Stability against breakup of charges (+4, +1, −2, −3) of masses (2, 1.5, 1, 1) in a plane

Four point charges move in a continuous plane, with H = Σ pᵢ²/2mᵢ + Σᵢ<ⱼ qᵢqⱼ/rᵢⱼ and ħ = 1. Particles 1 to 4 have charges +4, +1, −2, −3 and masses 2, 1.5, 1, 1. E is the bottom of the spectrum, at zero total momentum. Labels such as 13 name groups of particles. Is there a bound state, and by how much?

All bounds are rounded outwards (lower ones down, upper ones up). Percentages come from the printed numbers and, except the first trial function's, are rounded down.

By the HVZ theorem the continuum starts at the lowest breakup into two fragments. A trial energy proves binding only against lower bounds on those. A fragment with no attraction counts as 0, and a pair with attraction −g/r and ν = 1/mᵢ + 1/mⱼ has −2g²/ν. Triples are bounded below by a verified local energy (Barta) or by their pairs. Upper bounds come from Gaussians or from their own breakups. Rounded outwards:
13: g = 8, ν = 1.5, energy [−85.334, −85.333]
14: g = 12, ν = 1.5, energy −192
23: g = 2, ν = 5/3, energy −4.8
24: g = 3, ν = 5/3, energy −10.8
123: [−85.458, −85.333], not shown to be below its pair 13
124: [−192.374, −192.000], not shown to be below its pair 14
134: [−206.326, −205.343], at least 6.9% below its pair 14
234: [−10.820, −10.800], not shown to be below its pair 24

The breakups are:
fragments | their charges | energy
134 + 2 | −1, +1 | [−206.326, −205.343]
14 + 23 | +1, −1 | −196.8
124 + 3 | +2, −2 | [−192.374, −192.000]
13 + 24 | +2, −2 | [−96.134, −96.133]
123 + 4 | +3, −3 | [−85.458, −85.333]
234 + 1 | −4, +4 | [−10.820, −10.800]
12 + 34 | +5, −5 | 0
The lowest is 134 + 2. If the lowest breakup has oppositely charged fragments, their 1/r tail binds them. Here every breakup is of that type. So the system is bound whatever a trial function gives.

A first trial function is exp(−Σ aᵢⱼrᵢⱼ²), with a₁₃ = 3.2, a₁₄ = 100, a₂₃ = 1.0, a₂₄ = 0.47 and the rest zero. Its kinetic energy is Σaν ≈ (3.2 × 1.5 + 100 × 1.5 + 1.0 × 5/3 + 0.47 × 5/3) ≈ 157.3. Each ⟨1/r⟩ is √(2π/Ω), where Ω is the pair's resistance in a network of conductances aᵢⱼ: Ω₁₂ = 0.8132, Ω₁₃ = 0.2842, Ω₁₄ = 0.009971, Ω₂₃ = 0.7102, Ω₂₄ = 0.8156, Ω₃₄ = 0.2924. The potential energy is 4 × 2.780 − 8 × 4.702 − 12 × 25.10 − 2 × 2.974 − 3 × 2.776 + 6 × 4.636 ≈ −314.2. The total, about −156.9, is 24% short of −206.326.

Sums of such Gaussians, with every aᵢⱼ locally optimized as a random search adds terms, under a growing cap on their widths, give in ball arithmetic the upper bounds U. Margins are relative, and rounded down.
Gaussians | U | margin below −206.326 | below −205.343 (no proof) | seconds
1 | −157.1 | −23.9% | −23.5% | 0.02
3 | −195.8 | −5.11% | −4.65% | 0.07
8 | −204.6 | −0.837% | −0.362% | 0.2
20 | −206.991 | 0.322% | 0.802% | 0.8
60 | −207.623 | 0.628% | 1.11% | 2.5
200 | −207.705 | 0.668% | 1.15% | 10

U first passes −206.326 with 20 Gaussians. The system is bound, by at least 1.37. A separate splitting of H into triples gives E ≥ −211.62, so the binding energy is at most 6.28.

In the last trial state (⟨1/r⟩ is rounded so as to raise the energy, and ⟨r⟩ is uncertified):
pairs | qᵢqⱼ | ⟨1/r⟩ | ⟨r⟩ | ⟨r⟩ of the pair alone
12 | +4 | 3.5260 | 0.479 | –
13 | −8 | 11.865 | 0.191 | 0.0938
14 | −12 | 30.592 | 0.0669 | 0.0625
23 | −2 | 4.1092 | 0.473 | 0.417
24 | −3 | 3.6916 | 0.481 | 0.278
34 | +6 | 8.6355 | 0.207 | –